A donor in a square quantum well in a strong magnetic field

A unit charge sits at the origin, and the electron is kept to 0 < z < 1 by hard walls, with no image forces. In effective atomic units the nonrelativistic electron has H = ½(p + A)² − 100 − 1/r, with A = 100(−y, x, 0), so B = 200, and the lowest Landau level is at 0. In the 3D continuum, enclose E, the second level with L_z = −3.

Bounds, including those on constants and percentages, are rounded outwards (lower ones down, upper ones up), as are the least and greatest depths. Gaps and percentages come from the printed numbers.

Since 1/r ≤ 1/z, one-dimensional hydrogen gives E ≥ −1/8. Binding is measured from the empty well's second level, 2π² ≈ 19.739209.

The Landau level n costs 200n. Let Vₙ(z) be the attraction's element between levels 0 and n. A unit charge at the origin has V₀ = 10·[(15 − 18ζ² + 12ζ⁴ − 8ζ⁶)g + 30ζ − 16ζ³ + 8ζ⁵]/48, with ζ = 10·|z| and g = √π exp(ζ²) erfc ζ. That peaks at (5/16)√(100π) ≤ 5.54, where (Vₙ/V₀)² = 1/16, 9/640 and 5/1024 for n = 1, 2, 3, and falls as 1/|z| − 0.02/|z|³. On n ≥ 1, a computed matrix norm gives 1/r ≤ 0.43n√B, so the attraction and E use at most 0.43/√200 + 19.740/200 ≤ 0.13 of those levels' cost. Completing the square on them puts E between the second levels of the 1D wells V₀ and
  W = V₀ + Y/0.87,  Y = Σ Vₙχₙ over all n ≥ 1.
Freezing z gives χₙ = Vₙ/(200n), and Schur's test allows the smoothed χₙ = (200n + ½p_z²)⁻¹Vₙ, taken on the whole line. The table's Y is summed from unrounded Vₙ.
z | axial attraction | V₀ | V₁ | V₂ | frozen Y | smoothed Y
0 | ∞ | 5.54 | 1.38 | 0.66 | 0.011 | 0.0095
0.05 | 20.0 | 5.29 | 1.21 | 0.53 | 0.0082 | 0.0074
0.1 | 10.0 | 4.74 | 0.885 | 0.32 | 0.0042 | 0.0042
0.2 | 5.00 | 3.61 | 0.412 | 0.096 | 8.7e-4 | 9.8e-4
0.4 | 2.50 | 2.24 | 0.106 | 0.011 | 5.6e-5 | 6.4e-5
1 | 1.00 | 0.981 | 0.00930 | 2.1e-4 | 4.3e-7 | 4.5e-7

The nodes of u″ = −q²u, q² = 2(depth + ε), count the levels below ε. Take ε = 17.31 with the frozen W's greatest depth in each step, and ε = 17.57 with V₀'s least. Start from u(0) = 0, and carry q and u′/u unrounded.
z | greatest | q | final u′/u | least | q | final u′/u
0 to 0.09 | 5.56 | 6.76 | 9.70 | 4.85 | 6.70 | 9.73
0.09 to 0.13 | 4.87 | 6.66 | 5.64 | 4.37 | 6.62 | 5.67
0.13 to 0.16 | 4.39 | 6.59 | 3.69 | 4.03 | 6.57 | 3.72
0.16 to 0.19 | 4.05 | 6.54 | 2.15 | 3.7 | 6.52 | 2.18
0.19 to 0.22 | 3.72 | 6.49 | 0.819 | 3.42 | 6.48 | 0.848
0.22 to 0.25 | 3.43 | 6.44 | −0.430 | 3.16 | 6.44 | −0.401
0.25 to 0.28 | 3.18 | 6.40 | −1.70 | 2.93 | 6.40 | −1.67
0.28 to 0.32 | 2.94 | 6.36 | −3.60 | 2.66 | 6.36 | −3.56
0.32 to 0.37 | 2.68 | 6.32 | −6.97 | 2.38 | 6.32 | −6.90
0.37 to 0.47 | 2.39 | 6.28 | −59.3 | 1.95 | 6.25 | −56.0
0.47 to 0.62 | 1.97 | 6.21 | 5.71 (after a node) | 1.53 | 6.18 | 5.80 (after a node)
0.62 to 0.69 | 1.54 | 6.14 | 2.03 | 1.39 | 6.16 | 2.07
0.69 to 0.76 | 1.4 | 6.12 | −0.661 | 1.27 | 6.14 | −0.643
0.76 to 0.83 | 1.28 | 6.10 | −3.61 | 1.17 | 6.12 | −3.61
0.83 to 1 | 1.18 | 6.08 | −6030 | 0.98 | 6.09 | 47700 (after a node)
With 1 and 2 nodes, 17.31 ≤ E ≤ 17.57.

With fine steps, and χ₁ to χ_N smoothed and used in the trial f(z)(|0⟩ + Σχₙ|n⟩):
N | lower | upper | gap/binding | seconds
0 | 17.44838 | 17.44912 | 0.032% | 0.08
1 | 17.44836 | 17.44875 | 0.017% | 0.09
3 | 17.44836 | 17.44872 | 0.016% | 0.09
10 | 17.44836 | 17.44872 | 0.016% | 0.09
Relative gaps use the electron's binding energy at the best upper bound, 2.290489. The adiabatic approximation, which keeps V₀ alone, has its level between 17.44898 and 17.44912. So the fine steps account for a gap of at most 0.0062%, and that approximation misses between 0.011% and 0.033% of the binding. The binding energy is overstated 8.7 times by 1/r ≤ 1/z.

The adiabatic state has ⟨V₀⟩ ≈ 2.28, ⟨z⟩ ≈ 0.50 and √⟨z²⟩ ≈ 0.571 (uncertified), and rms distance from the axis √(8/200) ≈ 0.200.

Varying the lower wall's z at fixed width:
lower wall's z | lower | upper
0 | 17.44836 | 17.44872
−0.125 | 16.78834 | 16.78893
−0.25 | 16.35172 | 16.35238
−0.375 | 16.35280 | 16.35344
−0.5 | 16.44432 | 16.44493